Bazley's projection for a perturbed oscillator in three dimensions

(a) A particle in three dimensions has H = −∇² + V with V = V₀ + P, V₀ = r²/4 and P = r⁴/20 (ħ²/2m = 1). E₀ is its lowest energy with angular momentum ℓ = 2. Bound E₀ from below using only matrix elements of 1/P.
(b) As in (a), with V₀ = r².
(c) As in (a), with V₀ = 4r².

Bounds are rounded outwards (lower ones down, upper ones up). Gaps and percentages come from the rounded numbers as printed.

(a) Writing ψ = r²Yf(r), with Y a spherical harmonic, makes f a radial function in 7 dimensions, with ∇²f = f″ + 6f′/r and weight r⁶.

With V₀ alone the levels are eₙ = (1/2)(4n + 7), so E₀ ≥ 7/2. As P > 0, Cauchy–Schwarz gives P ≥ Σ|φᵢ⟩(M⁻¹)ᵢⱼ⟨φⱼ| over the first few eigenfunctions, with Mᵢⱼ = (φᵢ, φⱼ/P). This leaves all other levels unmoved. Here 1/P = 20/r⁴. In units of ‖φ₀‖², integrals are averages over e^(−r²/2), with ⟨rⁿ⁺²⟩/⟨rⁿ⟩ = n + 7.

Start with φ₀ = e^(−r²/4):
  M₀₀ = ⟨20/r⁴⟩ = 4/3
The lowest level moves to 7/2 + 3/4 = 17/4, which is under e₁ = 11/2 and so bounds E₀.

Add φ₁ = (1 − r²/7)e^(−r²/4), of energy 11/2 and squared norm 2/7:
  M₀₁ = ⟨20/r⁴ − 20/(7r²)⟩ = 4/3 − 4/7 = 16/21
  M₁₁ = ⟨20/r⁴ − 40/(7r²) + 20/49⟩ = 4/3 − 8/7 + 20/49 = 88/147
On this span the operator is diag(e) + M⁻¹diag(‖φ‖²) = [[25/4, −1], [−7/2, 29/4]]. Its characteristic equation 16E² − 216E + 669 = 0 has no root below 4.81, which is under e₂ = 15/2 and so bounds E₀.

Add φ₂ = (1 − 2r²/7 + r⁴/63)e^(−r²/4), of energy 15/2 and squared norm 8/63:
  M₀₂ = ⟨20/r⁴ − 40/(7r²) + 20/63⟩ = 4/3 − 8/7 + 20/63 = 32/63
  M₁₂ = ⟨20/r⁴ − 60/(7r²) + 500/441 − 20r²/441⟩ = 4/3 − 12/7 + 500/441 − 20/63 = 64/147
  M₂₂ = ⟨20/r⁴ − 80/(7r²) + 1000/441 − 80r²/441 + 20r⁴/3969⟩ = 4/3 − 16/7 + 1000/441 − 80/63 + 20/63 = 160/441
On this span the operator is diag(e) + M⁻¹diag(‖φ‖²) = [[133/20, −9/5, 2/5], [−63/10, 257/20, −14/5], [63/20, −63/10, 213/20]]. Its characteristic equation 320E³ − 9648E² + 84124E − 220017 = 0 has no root below 5.052, which is under e₃ = 19/2 and so bounds E₀.

Upper bound. Take f = (1 + 5r²/16)φ with φ = e^(−9r²/16). Averaging over the normalized φ², ⟨rⁿ⁺²⟩/⟨rⁿ⟩ = 4(n + 7)/9, so ⟨r²⟩ = 28/9, ⟨r⁴⟩ = 112/9, ⟨r⁶⟩ = 4928/81 and ⟨r⁸⟩ = 256256/729. Then
  norm = ⟨25r⁴/256 + 5r²/8 + 1⟩ = 175/144 + 35/18 + 1 = 599/144
  kinetic = ⟨2025r⁶/16384 + 45r⁴/128 + r²/4⟩ = 1925/256 + 35/8 + 7/9 = 29197/2304
  potential = ⟨5r⁸/1024 + 57r⁶/1024 + 33r⁴/160 + r²/4⟩ = 5005/2916 + 1463/432 + 77/30 + 7/9 = 492653/58320
and E₀ ≤ (29197/2304 + 492653/58320)/(599/144) < 5.0772.

So 5.0520 ≤ E₀ ≤ 5.0772, a gap of 1.6% of the shift that P causes (1.58). Numerically (uncertified) E₀ ≈ 5.07524. On the same scale the lower bounds 3.5000, 4.2500, 4.8100 and 5.0520 miss it by 100%, 52%, 17% and 1.5%, and the upper by 0.12%.

(b) With V₀ alone the levels are eₙ = 4n + 7, so E₀ ≥ 7. Here 1/P = 20/r⁴. In units of ‖φ₀‖², integrals are averages over e^(−r²), with ⟨rⁿ⁺²⟩/⟨rⁿ⟩ = (n + 7)/2.

Start with φ₀ = e^(−r²/2):
  M₀₀ = ⟨20/r⁴⟩ = 16/3
The lowest level moves to 7 + 3/16 = 115/16, which is under e₁ = 11 and so bounds E₀.

Add φ₁ = (1 − 2r²/7)e^(−r²/2), of energy 11 and squared norm 2/7:
  M₀₁ = ⟨20/r⁴ − 40/(7r²)⟩ = 16/3 − 16/7 = 64/21
  M₁₁ = ⟨20/r⁴ − 80/(7r²) + 80/49⟩ = 16/3 − 32/7 + 80/49 = 352/147
On this span the operator is diag(e) + M⁻¹diag(‖φ‖²) = [[123/16, −1/4], [−7/8, 183/16]]. Its characteristic equation 256E² − 4896E + 22453 = 0 has no root below 7.63, which is under e₂ = 15 and so bounds E₀.

Upper bound. Take f = (1 + r²/5)φ with φ = e^(−7r²/10). Averaging over the normalized φ², ⟨rⁿ⁺²⟩/⟨rⁿ⟩ = 5(n + 7)/14, so ⟨r²⟩ = 5/2, ⟨r⁴⟩ = 225/28, ⟨r⁶⟩ = 12375/392 and ⟨r⁸⟩ = 804375/5488. Then
  norm = ⟨r⁴/25 + 2r²/5 + 1⟩ = 9/28 + 1 + 1 = 65/28
  kinetic = ⟨49r⁶/625 + 14r⁴/25 + r²⟩ = 99/40 + 9/2 + 5/2 = 379/40
  potential = ⟨r⁸/500 + 3r⁶/50 + 9r⁴/20 + r²⟩ = 6435/21952 + 1485/784 + 405/112 + 5/2 = 182275/21952
and E₀ ≤ (379/40 + 182275/21952)/(65/28) < 7.6584.

So 7.6300 ≤ E₀ ≤ 7.6584, a gap of 4.3% of the shift that P causes (0.658). Numerically (uncertified) E₀ ≈ 7.65764. On the same scale the lower bounds 7.0000, 7.1875 and 7.6300 miss it by 100%, 71% and 4.2%, and the upper by 0.12%.

(c) With V₀ alone the levels are eₙ = 2(4n + 7), so E₀ ≥ 14. Here 1/P = 20/r⁴. In units of ‖φ₀‖², integrals are averages over e^(−2r²), with ⟨rⁿ⁺²⟩/⟨rⁿ⟩ = (n + 7)/4.

Start with φ₀ = e^(−r²):
  M₀₀ = ⟨20/r⁴⟩ = 64/3
The lowest level moves to 14 + 3/64 = 899/64, which is under e₁ = 22 and so bounds E₀.

Add φ₁ = (1 − 4r²/7)e^(−r²), of energy 22 and squared norm 2/7:
  M₀₁ = ⟨20/r⁴ − 80/(7r²)⟩ = 64/3 − 64/7 = 256/21
  M₁₁ = ⟨20/r⁴ − 160/(7r²) + 320/49⟩ = 64/3 − 128/7 + 320/49 = 1408/147
On this span the operator is diag(e) + M⁻¹diag(‖φ‖²) = [[907/64, −1/16], [−7/32, 1415/64]]. Its characteristic equation 4096E² − 148608E + 1283349 = 0 has no root below 14.17, which is under e₂ = 30 and so bounds E₀.

Upper bound. Take f = (1 + r²/6)φ with φ = e^(−7r²/6). Averaging over the normalized φ², ⟨rⁿ⁺²⟩/⟨rⁿ⟩ = 3(n + 7)/14, so ⟨r²⟩ = 3/2, ⟨r⁴⟩ = 81/28, ⟨r⁶⟩ = 2673/392 and ⟨r⁸⟩ = 104247/5488. Then
  norm = ⟨r⁴/36 + r²/3 + 1⟩ = 9/112 + 1/2 + 1 = 177/112
  kinetic = ⟨49r⁶/324 + 14r⁴/9 + 4r²⟩ = 33/32 + 9/2 + 6 = 369/32
  potential = ⟨r⁸/720 + 23r⁶/180 + 83r⁴/60 + 4r²⟩ = 11583/439040 + 6831/7840 + 2241/560 + 6 = 4785303/439040
and E₀ ≤ (369/32 + 4785303/439040)/(177/112) < 14.1935.

So 14.1700 ≤ E₀ ≤ 14.1935, a gap of 12% of the shift that P causes (0.191). Numerically (uncertified) E₀ ≈ 14.19136. On the same scale the lower bounds 14.0000, 14.0468 and 14.1700 miss it by 100%, 76% and 11%, and the upper by 1.1%.